Three different atoms in a one-dimensional trap

Atoms A, B and C of masses 2, 1 and 2 move on a continuous line, each in a harmonic trap with ħ = ω = 1. Pairs repel by gδ(x − x′), with g(AB) = 10, g(AC) = 2 and g(BC) = 5. E is the lowest level of odd parity of the internal motion, without the centre of mass's ½.

Bounds are rounded outwards (lower ones down, upper ones up). Gaps come from the printed numbers.

In mass-scaled coordinates this is a plane oscillator, where a pair of reduced mass μ makes a δ line of strength γ = g√μ: 10√(2/3) = 8.1650 for AB, 2√1 = 2.0000 for AC and 5√(2/3) = 4.0825 for BC. Each ordering fills a wedge of angle φ, with cos²φ = (2/3) × 1/2² = 1/6 (65.905°) for BAC, cos²φ = (2/3) × (2/3)/1² = 4/9 (48.190°) for ABC and cos²φ = 1 × (2/3)/2² = 1/6 (65.905°) for ACB. Free levels are 2, 2, 4, 4, 4, 4, 6, 6, …, and hard cores on all three pairs give 1 + 180°/65.905° in BAC, so 2 ≤ E ≤ 3.732.

In the free states with (1, 0) and (0, 1) quanta along and across AB, √π V = 8.1650 × [[1, 0], [0, 0]] + 2.0000 × [[1/6, 0.3727], [0.3727, 5/6]] + 4.0825 × [[4/9, −0.4969], [−0.4969, 5/9]] ≈ [[10.313, −1.283], [−1.283, 3.935]], with eigenvalues 3.687 and 10.561, so first order estimates 2 + 3.687/√π = 4.080, beyond even the hard-core value.

Weinstein weakens each line by letting it act on only n Hermite modes. With G their free resolvent, each negative eigenvalue of 1/γ + G(ε) is a level lifted above ε. Take ε = 2.97 and the mode x exp(−x²/2), which leaves 1.47 for the motion across. On one line G = Γ(−0.485)/2Γ(0.015) = −0.02685. Between lines whose directions differ by θ, √π G = Σⱼ C(2j, j) 4⁻ʲ cos²ʲ⁻¹θ (cos²θ − 2j sin²θ)/(2j + 2 − ε):
AB and AC, θ = 65.905°: √(1/6) × [−1/0.97 − (3/4)/1.03 − (19/96)/3.03 − (145/3456)/5.03 − 0.00823/7.03 + …], so the whole series gives G = −0.42245
AB and BC, θ = 48.190°: √(4/9) × [−1/0.97 − (1/3)/1.03 − (8/27)/3.03 − (130/729)/5.03 − (70/729)/7.03 + …], so G = −0.56820
AC and BC, θ = 180° − 65.905°: −√(1/6) × [−1/0.97 − (3/4)/1.03 − (19/96)/3.03 − (145/3456)/5.03 − 0.00823/7.03 + …], so G = 0.42245.
On AB, AC and BC, 1/γ + G = [[0.12247 − 0.02685, −0.42245, −0.56820], [−0.42245, 0.50000 − 0.02685, 0.42245], [−0.56820, 0.42245, 0.24495 − 0.02685]], with eigenvalues −0.416, −0.0078 and 1.21. Of two free levels under 2.97, none can stay, so E ≥ 2.97. At 3.02, [[0.140, −0.420, −0.556], [−0.420, 0.518, 0.420], [−0.556, 0.420, 0.263]] lifts one of two, too few.

Rayleigh–Ritz with polynomials in each wedge's polar coordinates gives upper bounds. Gaps are relative to the shift from 2, about 1.00.
n | trial functions | lower | upper | gap | time
1 | 6 | 2.97 | 3.27 | 30% | 0.12 s
2 | 18 | 2.9994 | 3.0048 | 0.54% | 0.14 s
4 | 60 | 3.00132 | 3.00162 | 0.030% | 0.16 s
8 | 126 | 3.001562 | 3.001606 | 0.0044% | 0.26 s
16 | 270 | 3.0015979 | 3.0016053 | 0.00074% | 0.49 s
32 | 432 | 3.0016038 | 3.0016053 | 0.00015% | 1.2 s
So 3.0016038 ≤ E ≤ 3.0016053. Eight modes give 2.361 without AB (whose trial ⟨V⟩ is 0.022), 2.268 without AC (whose trial ⟨V⟩ is 0.367) and 2.379 without BC (whose trial ⟨V⟩ is 0.079).

The same methods enclose the other low levels of this symmetry.
level | free | bounds (lower at n = 8) | all cores hard
second | 2 | [3.529614, 3.529676] | 1 + 180°/65.905° ≈ 3.731 in ACB
third | 4 | [4.365019, 4.365033] | 1 + 180°/48.190° ≈ 4.735 in ABC
fourth | 4 | [4.91178, 4.91194] | 3 + 180°/65.905° ≈ 5.731 in BAC
fifth | 4 | [5.47842, 5.47869] | 3 + 180°/65.905° ≈ 5.731 in ACB
sixth | 4 | [5.541640, 5.541667] | 1 + 360°/65.905° ≈ 6.462 in BAC

Scaling all couplings:
g(AB), g(AC), g(BC) | lower at n = 16 | upper
1, 0.2, 0.5 | 2.1875326 | 2.1875328
5, 1, 2.5 | 2.6781941 | 2.6781973
20, 4, 10 | 3.294671 | 3.294683
100, 20, 50 | 3.633183 | 3.633198